Bosons with attraction between neighbours on the edge-centred honeycomb lattice at filling 1

Each site of the infinite edge-centred honeycomb lattice (A sites at the corners of hexagons and B sites on their edges) holds any number of bosons, n = b†b. An A site (2/5 of all) has 3 neighbours, and a B site has 2 neighbours.
H = −Σ_⟨ij⟩ K_ij − Σ_⟨ij⟩ n_i n_j + Σ u_i, with K_ij = b_i†b_j + h.c. and u = 6n(n − 1).
Bound e, the lowest energy per site at mean density ⟨n⟩ = 1.

Bounds and percentage ranges are rounded outwards (lower ends down, upper ends up). Gaps and other percentages come from the printed numbers.

Anderson's bound writes H as a sum of overlapping cluster Hamiltonians h, each at least its lowest level. A chemical potential handles the density: replacing u by v = u − 5.5n shifts e by −5.5. Each h conserves N = Σ n, so small N can be diagonalized (levels at or near the minimum are rounded down, to certified floors). For the tail of large N, h is bounded by a sum of one-site floors, since ±K_ij ≤ n_i + n_j, and 2n_i n_j ≤ n_i² + n_j².
A bond, from A to B, has h = −K₁₂ − n₁n₂ + (1/3)v₁ + ½v₂. On |0, 2⟩, |1, 1⟩, |2, 0⟩ it is [1/2, −√2, 0; −√2, −67/12, −√2; 0, −√2, 1/3]. For N = 0…4 the lowest levels are 0, −3.392, −6.189, −6.166, −4.888. For whole n the floor is 1.5n² − (29/6)n ≥ 3n − 10 on A and 2.5n² − 6.75n ≥ 3n − 9.5 on B, so h ≥ 3N − 19.5, which is at least −4.5 from N = 5 on. So e ≥ 5.5 + 1.2 × (−6.189) ≥ −1.927.

For the star of bonds around an A site, let h be 0.86u − 1.12n at the centre, plus the mean of 0.63u + 1.995n − 1.98K − 2.55n n_centre over its 3 neighbours. For N = 0…6 the lowest levels are 0, −1.678, −2.197, −2.467, −2.4689, −1.036, 0.785. For whole n the floor is 3.885n² − 8.26n ≥ 1.5n − 5.875 on the centre and 0.835n² − 1.255n ≥ 1.5n − 2.17 on each of 3 tips, so h ≥ 1.5N − 12.385, which is at least −1.885 from N = 7 on.
For the star of bonds around a B site, let h be 0.58u − 2.96n at the centre, plus the mean of (7/75)u − 0.34n − 0.68K − 0.3n n_centre over its 2 neighbours. For N = 0…8 the lowest levels are 0, −3.041, −3.516, −3.8667, −3.844, −3.633, −3.113, −2.372, −1.36. For whole n the floor is 3.33n² − 7.12n ≥ n − 4.79 on the centre and 0.205n² − 0.79n ≥ n − 3.88 on each of 2 tips, so h ≥ N − 12.55, which is at least −3.55 from N = 9 on.
The stars add up to H with u replaced by u − 1.63n, so e ≥ 1.63 + 0.4 × (−2.4689) + 0.6 × (−3.8667) ≥ −1.678.

Trial states bound e from above. The best Gutzwiller product of one-site states that was found has probabilities P(0), P(1), … ≈ 0.045, 0.892, 0.062, 0.001, <0.001, … with |⟨b⟩| = 0.54 on A, and 0.046, 0.920, 0.034, <0.001, … with |⟨b⟩| = 0.46 on B. From its unrounded amplitudes, on-site energy 0.553, neighbours' interaction −1.207 and hopping −0.599 give e ≤ −1.253. Products of clusters of 2 and 1 sites, holding 1/3 of the bonds, give −1.332. Those of 4 and 2 sites, holding 7/12 of the bonds, give −1.415. A pair gas starts from n = 1 everywhere, with energy −1.2. Exciting a bond to (|2, 0⟩ + |0, 2⟩)/√2 costs Δ = 13, with matrix element τ = 2. Let ψ be the square root of a distribution that excites disjoint bonds with weight y² each, y = 0.14. As ψ ≥ 0 and no off-diagonal element of H is positive, other hops can be dropped, and a bond that is excited with probability w adds at most w(Δ − 2τ/y). The monomer–dimer recursion gives w ≥ 0.01818. With 1.2 bonds per site that adds at most −0.339, so e ≤ −1.539.

In the table, a cluster's bonds first have equal weights within a class, each with its share of its ends. Then each u, n, K_ij and n_i n_j gets its own weight. The chemical potential is optimized for every entry. Sectors up to the listed N (lower for a row's smaller clusters) are certified one by one, on symmetric states, which hold the lowest level by Perron–Frobenius. A double star is a bond and every bond that touches it. A ball of radius 2 has the sites within two steps of one, and their bonds. An asterisk means that the tail's floor is reached, so a higher N could do better. Gaps from the reweighted bounds to −1.539 are relative to T = 0.623, the size of the retained hopping energy in the pair gas.
clusters | sites | N ≤ | states in the largest sector | e ≥ (equal) | e ≥ (reweighted) | gap | seconds
bonds | 2 | 24 | 25 | −1.927 | −1.927 | 62% | 0.1
stars | 4, 3 | 10 | 67 | −1.718 | −1.678 | 22% | 0.3
double stars | 5 | 16 | 2685 | −1.676 | −1.624* | 14% | 2
balls of radius 2 | 7, 7 | 21 | 51206 | −1.655 | −1.595* | 9.0% | 58

For the balls of radius 2, leaving the weights of n, of u or of the bonds unoptimized gives −1.607, −1.642 or −1.629. With all weights free, also making equivalent sites agree on every P(n) up to n = 4 gives −1.593. Thus −1.593 ≤ e ≤ −1.539, and the Gutzwiller bound is too high by 45% to 55% of T.

With the hopping scaled by s, using reweighted double stars:
s | e ≥ | Gutzwiller e ≤ | its largest |⟨b⟩|
1/4 | −1.224 | −1.200 | 0
1/2 | −1.298 | −1.200 | 0
3/4 | −1.429 (limited by the tail) | −1.200 | 0
5/4 | −1.888 (limited by the tail) | −1.475 | 0.73
3/2 | −2.218 | −1.796 | 0.82
2 | −3.032 | −2.603 | 0.90
As e is concave in s, the true hopping energy at s = 1 is at least (−2.218 + 1.539)/0.5 = −1.358 and at most (−1.539 + 1.298)/0.5 = −0.482.